An off-centre donor in a parabolic well

The confinement has ω_z = 0.5. In effective atomic units and without spin, H = ½p² + 0.125(z − 2)² − 1/r. Enclose E, the lowest level with L_z = m = 2, in the 3D continuum.

Bounds, including intermediate ones, are rounded outwards (lower ones down, upper ones up). Gaps and percentages come from the printed numbers.

Expanded, H = H₀ − 1/r with H₀ = ½p² + 0.125z² − ½z + 0.5. Its spectrum in the sector starts at E₀ = 0.5·0.5 = 0.25.

Dropping the harmonic terms leaves the Coulomb level n = 3, so E ≥ −1/18. Giving 0.27p² to the attraction puts its level n = 3 at −(1/18)/0.54. Then H₀ − 0.27p² starts at 0.25·√0.46 ≥ 0.16955. Together, E ≥ 0.06666. From above, the trial function r² e^(−λr) with nℓ = 3d has ⟨H⟩ = 0.5λ² − (1/3)λ + 0.5 + 0.25/λ², and λ = 0.94 gives E ≤ 0.91141.

To prove E ≥ ε, show that H − ε has no negative eigenvalue. For a share t of the kinetic energy, write H − ε = [t(p² + λ²)/2 − 1/r] + W. The bracket is diagonal in the Sturmians, which are Coulomb functions with the common exponent λ and ⟨1/r⟩ = 1. Its entries are tλn − 1, with n = radial nodes + ℓ + 1, so only the first few are negative. If W ≥ 0, then W ≥ WP(PWP)⁻¹PW for any projector P (Aronszajn), and with P on a few Sturmians that leaves a finite matrix. For one function φ, with w = ⟨s, Wφ⟩ on each Sturmian s, the determinant changes sign, so that one negative eigenvalue is lifted, if ⟨φ, Wφ⟩ + Σw²/(tλn − 1) < 0. Sturmians left out of a table have w = 0.

Take t = 0.52, λ = 0.6 and ε = 0.07. Then H₀ − 0.26p² starts at 0.25·√0.48 ≥ 0.17320. That is at least ε + tλ²/2 = 0.1636, so W ≥ 0. For the single Sturmian φ with nℓ = 3d,
  Wφ = [0.864/r + 0.25 + 0.125z² − ½z]φ.
The table has each operator's element between s and φ at λ = 1. By scaling, w is their sum with the weights 0.25/0.6 ≈ 0.41667, 0.125/0.6³ ≈ 0.57870 and −0.5/0.6² ≈ −1.3889, plus 0.864 for s = φ.
s (nℓ) | overlap | z² | z | w | tλn − 1 | w²/(tλn − 1)
3d | 3 | 6 | 0 | 5.586 | −0.064 | −487.6
4d | −√6/2 | −3√6 | 0 | −4.763 | 0.248 | 91.48
4f | 0 | 0 | 2√6 | −6.804 | 0.248 | 186.7
5d | 0 | 6√21/7 | 0 | 2.273 | 0.56 | 9.226
5f | 0 | 0 | −√3 | 2.406 | 0.56 | 10.34
5g | 0 | 30√7/7 | 0 | 6.562 | 0.56 | 76.89
6d | 0 | −3√14/14 | 0 | −0.4640 | 0.872 | 0.2469
6g | 0 | −3√70/7 | 0 | −2.075 | 0.872 | 4.938
The last column and ⟨φ, Wφ⟩ = 5.586 add up to −100 < 0. That lifts the bracket's only negative entry, so E ≥ 0.07.

Now P takes all Sturmians with n ≤ N. The upper bound is Rayleigh–Ritz's in the same shells, with its own λ, and both are checked in interval arithmetic.
N | functions | λ | t | lower | upper | gap/binding | seconds, given λ
3 | 1 | 0.6 | 0.52 | 0.07 | 0.92 | 12 | 0.02
4 | 3 | 1 | 0.24 | 0.097 | 0.39 | 4.2 | 0.02
5 | 6 | 0.85 | 0.28 | 0.110 | 0.35 | 3.4 | 0.03
7 | 15 | 0.85 | 0.25 | 0.126 | 0.253 | 1.8 | 0.03
9 | 28 | 1 | 0.18 | 0.136 | 0.219 | 1.2 | 0.04
12 | 55 | 1 | 0.16 | 0.149 | 0.198 | 0.70 | 0.05
16 | 105 | 1.2 | 0.103 | 0.161 | 0.1866 | 0.37 | 0.1
22 | 210 | 1.5 | 0.061 | 0.1727 | 0.1817 | 0.13 | 0.1
30 | 406 | 2 | 0.033 | 0.1785 | 0.18050 | 0.029 | 0.6
38 | 666 | 2 | 0.032 | 0.18004 | 0.18035 | 0.0045 | 2
The binding energy obeys 0.06965 ≤ E₀ − E ≤ 0.06996, and relative gaps use its lower end. The earlier lower bounds fall short of the best upper one by 339% (free atom), 163% (shared kinetic energy) and 158% (one-function projection).

Keeping only the lowest angular momenta, at N = 22 and the same λ, with t searched afresh:
max ℓ | its weight in ψ at N = 38 (uncertified) | lower | upper
2 | 0.4547 | 0.02 | 0.89
3 | 0.1764 | 0.06 | 0.36
4 | 0.0754 | 0.086 | 0.33
5 | 0.1278 | 0.099 | 0.269
6 | 0.0176 | 0.123 | 0.246

The best Ritz function's moments (uncertified), with the first trial's in brackets, are ⟨1/r⟩ ≈ 0.127 (0.313), ⟨x² + y²⟩ ≈ 87.4 (13.6), ⟨z²⟩ ≈ 4.91 (2.26) and ⟨z⟩ ≈ 1.98 (0).

Other levels, bounded the same way:
sector | level | lower | upper | level − E ≥ | ≤
m = 0 | 1 | −0.131265 | −0.131262 | −0.311615 | −0.311302
m = 1 | 1 | 0.110046 | 0.110057 | −0.070304 | −0.069983

Varying the offset, which leaves E₀ the same:
offset | binding at least | at most
0.2 | 0.07675 | 0.07776
1.2 | 0.0737 | 0.0751
2 | 0.06965 | 0.06996
2.6 | 0.0660 | 0.0686